Barta's rule for the spin-1/2 XXZ model on a graph of five sites and six bonds

The bonds ⟨ij⟩ are 1–2, 1–3, 2–3, 2–4, 3–4, 3–5. H = Σ J [SᵢˣSⱼˣ + SᵢʸSⱼʸ + Δ SᵢᶻSⱼᶻ], in the sector whose total Sᶻ is N below its maximum. Does Barta's rule, that E₀ ≥ min Hψ/ψ for positive ψ, apply to the lowest level E₀ of the sector named? Enclose that level.
  (a) N = 2; J = 4; Δ = 0; even under the site swap (1 4)
  (b) N = 2; J = 4; Δ = 1; even under the site swap (1 4)
  (c) N = 2; J = 4 on 1–2, 2–4, 3–5 and 8 elsewhere; Δ = 1; even under the site swap (1 4)

Bounds are rounded outwards (lower ones down, upper ones up). Percentages come from the rounded numbers as printed.

(a) The amplitudes (with their weights) are ψ₁ on ↓↓↑↑↑ (2), ψ₂ on ↓↑↓↑↑ (2), ψ₃ on ↓↑↑↓↑ (1), ψ₄ on ↓↑↑↑↓ (2), ψ₅ on ↑↓↓↑↑ (1), ψ₆ on ↑↓↑↑↓ (1), ψ₇ on ↑↑↓↑↓ (1). The weight w counts the configurations that share an amplitude, up to a sign. H is symmetric for the squared norm Σ wψ², and ⟨H⟩ = Σ wψ(Hψ)/Σ wψ². Now
  (Hψ)₁ = 2ψ₂ + 2ψ₃ + 2ψ₅
  (Hψ)₂ = 2ψ₁ + 2ψ₃ + 2ψ₄ + 2ψ₅
  (Hψ)₃ = 4ψ₁ + 4ψ₂
  (Hψ)₄ = 2ψ₂ + 2ψ₆ + 2ψ₇
  (Hψ)₅ = 4ψ₁ + 4ψ₂ + 2ψ₆
  (Hψ)₆ = 4ψ₄ + 2ψ₅ + 2ψ₇
  (Hψ)₇ = 4ψ₄ + 2ψ₆
The rule needs every off-diagonal element of H to be negative or zero. Around ψ₂ → ψ₁ → ψ₃ → ψ₂ the elements are 2, 2, 4. An odd number are positive, and changing the signs of amplitudes keeps the elements' product. So they cannot all be made negative, and the rule does not apply.

For an upper bound, ψ = (−3, −5, 6, 4, 8, −5, −1) has Hψ = (18, 30, −32, −22, −42, 30, 6) and ⟨H⟩ = (−108 − 300 − 192 − 176 − 336 − 150 − 6)/(18 + 50 + 36 + 32 + 64 + 25 + 1) = −634/113 ≤ −5.6106. Yet (1, 1, 1, 1, 1, 1, 1) goes to (6, 8, 8, 6, 10, 8, 6), from which the rule would give the false E₀ ≥ 6.

Making every off-diagonal element negative can only lower E₀, as replacing ψ by |ψ| shows, and then the rule holds. That matrix maps (8, 9, 9, 6, 11, 8, 6) to (−58, −68, −68, −46, −84, −58, −40), so E₀ ≥ −23/3 ≥ −7.6667. Completing squares keeps the signs:
  ⟨ψ|H + 6|ψ⟩ = (2/3)(2ψ₁ + 2ψ₂ + 3ψ₃)² + (2/3)(2ψ₄ + ψ₆ + 3ψ₇)² + (4/21)(7ψ₁ + ψ₂ + 3ψ₅)² + (4/21)(3ψ₂ + 7ψ₄ + 2ψ₆)² + (4/91)(13ψ₂ + 6ψ₅ − 2ψ₆)² + (1/364)(23ψ₅ + 40ψ₆)² + (5/4)ψ₅² ≥ 0,
so E₀ ≥ −6.

Hence −6 ≤ E₀ ≤ −5.6106, a gap of 6.9% of the trial energy's depth below the best unsymmetrized configuration (at 0). Numerically (uncertified) E₀ ≈ −5.6213, so the lower bound has 97% of the slack.

(b) Now
  (Hψ)₁ = 2ψ₂ + 2ψ₃ + 2ψ₅
  (Hψ)₂ = 2ψ₁ − 2ψ₂ + 2ψ₃ + 2ψ₄ + 2ψ₅
  (Hψ)₃ = 4ψ₁ + 4ψ₂ − 2ψ₃
  (Hψ)₄ = 2ψ₂ + 2ψ₆ + 2ψ₇
  (Hψ)₅ = 4ψ₁ + 4ψ₂ − 4ψ₅ + 2ψ₆
  (Hψ)₆ = 4ψ₄ + 2ψ₅ − 2ψ₆ + 2ψ₇
  (Hψ)₇ = 4ψ₄ + 2ψ₆
Around ψ₂ → ψ₁ → ψ₃ → ψ₂ the elements are 2, 2, 4, so again the rule does not apply.

For an upper bound, ψ = (−1, −2, 2, 1, 4, −2, 0) has Hψ = (8, 16, −16, −8, −32, 16, 0) and ⟨H⟩ = (−16 − 64 − 32 − 16 − 128 − 32)/(2 + 8 + 4 + 2 + 16 + 4) = −8. Yet (1, 1, 1, 1, 1, 1, 1) goes to (6, 6, 6, 6, 6, 6, 6), from which the rule would give the false E₀ ≥ 6.

With its off-diagonal elements made negative, H maps (6, 8, 8, 4, 12, 6, 3) to (−56, −76, −72, −34, −116, −58, −28), so E₀ ≥ −29/3 ≥ −9.6667. Better,
  ⟨ψ|H + 8|ψ⟩ = (2/3)(2ψ₁ + 2ψ₂ + 3ψ₃)² + (1/2)(2ψ₄ + ψ₆ + 4ψ₇)² + (2/15)(10ψ₁ + ψ₂ + 3ψ₅)² + (2/35)(9ψ₂ + 7ψ₅ + 5ψ₆)² + (1/14)(4ψ₂ + 14ψ₄ + 3ψ₆)² + (24/7)(ψ₂ − ψ₆)² ≥ 0,
so E₀ ≥ −8. The bounds meet, so E₀ = −8.

(c) Now
  (Hψ)₁ = −ψ₁ + 4ψ₂ + 2ψ₃ + 4ψ₅
  (Hψ)₂ = 4ψ₁ − 3ψ₂ + 4ψ₃ + 2ψ₄ + 2ψ₅
  (Hψ)₃ = 4ψ₁ + 8ψ₂ − 3ψ₃
  (Hψ)₄ = 2ψ₂ + ψ₄ + 2ψ₆ + 4ψ₇
  (Hψ)₅ = 8ψ₁ + 4ψ₂ − 5ψ₅ + 2ψ₆
  (Hψ)₆ = 4ψ₄ + 2ψ₅ − ψ₆ + 4ψ₇
  (Hψ)₇ = 8ψ₄ + 4ψ₆ − 3ψ₇
Around ψ₂ → ψ₁ → ψ₃ → ψ₂ the elements are 4, 2, 8, so again the rule does not apply.

For an upper bound, ψ = (−3, −4, 6, 1, 8, −2, 0) has Hψ = (31, 42, −62, −11, −84, 22, 0) and ⟨H⟩ = (−186 − 336 − 372 − 22 − 672 − 44)/(18 + 32 + 36 + 2 + 64 + 4) = −136/13 ≤ −10.4615. Yet (1, 1, 1, 1, 1, 1, 1) goes to (9, 9, 9, 9, 9, 9, 9), from which the rule would give the false E₀ ≥ 9.

With its off-diagonal elements made negative, H maps (8, 9, 10, 3, 12, 4, 4) to (−112, −129, −134, −39, −168, −56, −52), so E₀ ≥ −43/3 ≥ −14.3334. Better,
  ⟨ψ|H + 11|ψ⟩ = 2(ψ₁ + 2ψ₂ + 2ψ₃)² + 2(2ψ₄ + ψ₆ + 2ψ₇)² + (ψ₂ + 4ψ₄)² + (1/2)(ψ₅ + 4ψ₆)² + (1/7)(4ψ₁ + 7ψ₂ + 4ψ₅)² + (5/126)(16ψ₁ + 9ψ₅)² + (50/9)ψ₁² ≥ 0,
so E₀ ≥ −11.

Hence −11 ≤ E₀ ≤ −10.4615, a gap of 9.9% of the trial energy's depth below the best unsymmetrized configuration (at −5). Numerically E₀ ≈ −10.4641, so the lower bound has over 99% of the slack.